A local energy with a node for a Coulomb-plus-quadratic potential in four dimensions

(a) A particle in four dimensions has H = −∇² + V with V = r²/4 − 1/r (ħ²/2m = 1). E₀ < E₁ < … are its levels among radial states. Bound the excited level E₁.
(b) As in (a), with V = r²/4 − 6/r.

Bounds are rounded outwards (lower ones down, upper ones up). Gaps and percentages come from the rounded numbers as printed.

(a) Here ∇²ψ = ψ″ + 3ψ′/r, with weight r³.

Let ξ = P exp(−∫W dr) have one node. States that vanish at ξ's node form a subspace of codimension one, on which Barta's argument works on each side, so E₁ ≥ inf U with U = Hξ/ξ = V + div W − W² + (2WP′ − ∇²P)/P and div W = W′ + 3W/r. W is chosen to cancel the pole, and primes mean d/dr.

Take P = r − 9/5 and W = 25r/54. Then
  2WP′ − ∇²P = 25r/27 − 3/r = (25/27 + 5/(3r))(r − 9/5)
  V + div W − W² = 26r²/729 + 50/27 − 1/r
  U = 26r²/729 + 25/9 + 2/(3r)
  r(U − 13/4) = 26r³/729 − 17r/36 + 2/3 = (r − 9/4)²(26r/729 + 29/648) + (25/216)(r − 39/20)² ≥ 0
so E₁ ≥ 13/4 = 3.25.

Take P = r − 9/5 and W = r/2 − 1/15. Then
  2WP′ − ∇²P = r − 2/15 − 3/r = (1 + 5/(3r))(r − 9/5)
  V + div W − W² = r/15 + 449/225 − 6/(5r)
  U = r/15 + 674/225 + 7/(15r)
  r(U − 3011/900) = r²/15 − 7r/20 + 7/15 = (1/15)(r − 21/8)² + 7/960 ≥ 0
so E₁ ≥ 3011/900 > 3.345.

Upper bound. The eigenvalues of H on any two-dimensional subspace, its Ritz values, lie above E₀ and E₁ in turn. Take φ = r² e^(−2r) and the orthogonal χ = (r − 2)φ. Matrix elements are taken as (g, Hh) = ∫(g′h′ + Vgh). Averaging over the normalized φ², ⟨rⁿ⁺¹⟩/⟨rⁿ⟩ = (n + 8)/4, so ⟨1/r²⟩ = 8/21, ⟨1/r⟩ = 4/7, ⟨r⟩ = 2, ⟨r²⟩ = 9/2, ⟨r³⟩ = 45/4 and ⟨r⁴⟩ = 495/16. Then
  (φ, Hφ) = ⟨r²/4 + 4 − 9/r + 4/r²⟩ = 9/8 + 4 − 36/7 + 32/21 = 253/168
  (φ, Hχ) = ⟨r³/4 − r²/2 + 4r − 19 + 24/r − 8/r²⟩ = 45/16 − 9/4 + 8 − 19 + 96/7 − 64/21 = 11/48
  (χ, Hχ) = ⟨r⁴/4 − r³ + 5r² − 29r + 69 − 60/r + 16/r²⟩ = 495/64 − 45/4 + 45/2 − 58 + 69 − 240/7 + 128/21 = 2411/1344
  ‖χ‖² = ⟨r² − 4r + 4⟩ = 9/2 − 8 + 4 = 1/2
The Ritz values solve (E − 253/168)(E − 2411/672) = 121/1152, so E₀ ≤ 163/64 − √((1399/1344)² + 121/1152) < 1.457 and E₁ ≤ 163/64 + √((1399/1344)² + 121/1152) < 3.638.

So 3.345 ≤ E₁ ≤ 3.638, a gap of 14% of the spacing E₁ − E₀ (2.10). Numerically (uncertified) E₁ ≈ 3.4350. On the same scale the lower bounds 3.250 and 3.345 miss it by 8.8% and 4.3%, and the upper by 9.7%.

(b) Take P = r − 1 and W = 3/2. Then
  2WP′ − ∇²P = 3 − 3/r = (3/r)(r − 1)
  V + div W − W² = r²/4 − 9/4 − 3/(2r)
  U = r²/4 − 9/4 + 3/(2r)
  r(U + 3/4) = r³/4 − 3r/2 + 3/2 = (1/4)r(r − 4/3)² + (2/3)(r − 3/2)² + r/18 ≥ 0
so E₁ ≥ −3/4 = −0.75.

Take P = r − 16/15 and W = 3r/10 + 869/800. Then
  2WP′ − ∇²P = 3r/5 + 869/400 − 3/r = (3/5 + 45/(16r))(r − 16/15)
  V + div W − W² = 4r²/25 − 2607r/4000 + 12839/640000 − 2193/(800r)
  U = 4r²/25 − 2607r/4000 + 396839/640000 + 57/(800r)
  r(U + 1/100) = 4r³/25 − 2607r²/4000 + 403239r/640000 + 57/800 = (4/25)r(r − 21/10)² + (81/4000)(r − 15/8)² + 51r/128000 + 3/51200 ≥ 0
so E₁ ≥ −1/100 = −0.01.

Upper bound. Take φ = √r·e^(−2r) and the orthogonal χ = (r − 5/4)φ. Averaging over the normalized φ², ⟨rⁿ⁺¹⟩/⟨rⁿ⟩ = (n + 5)/4, so ⟨1/r²⟩ = 4/3, ⟨1/r⟩ = 1, ⟨r⟩ = 5/4, ⟨r²⟩ = 15/8, ⟨r³⟩ = 105/32 and ⟨r⁴⟩ = 105/16. Then
  (φ, Hφ) = ⟨r²/4 + 4 − 8/r + 1/(4r²)⟩ = 15/32 + 4 − 8 + 1/3 = −307/96
  (φ, Hχ) = ⟨r³/4 − 5r²/16 + 4r − 15 + 43/(4r) − 5/(16r²)⟩ = 105/128 − 75/128 + 5 − 15 + 43/4 − 5/12 = 109/192
  (χ, Hχ) = ⟨r⁴/4 − 5r³/8 + 281r²/64 − 22r + 67/2 − 115/(8r) + 25/(64r²)⟩ = 105/64 − 525/256 + 4215/512 − 55/2 + 67/2 − 115/8 + 25/48 = −49/1536
  ‖χ‖² = ⟨r² − 5r/2 + 25/16⟩ = 15/8 − 25/8 + 25/16 = 5/16
The Ritz values solve (E + 307/96)(E + 49/480) = 11881/11520, so E₀ ≤ −33/20 − √((743/480)² + 11881/11520) < −3.501 and E₁ ≤ −33/20 + √((743/480)² + 11881/11520) < 0.202.

So −0.010 ≤ E₁ ≤ 0.202, a gap of 5.5% of the spacing E₁ − E₀ (3.83). Numerically (uncertified) E₁ ≈ 0.1151. On the same scale the lower bounds −0.750 and −0.010 miss it by 23% and 3.3%, and the upper by 2.3%.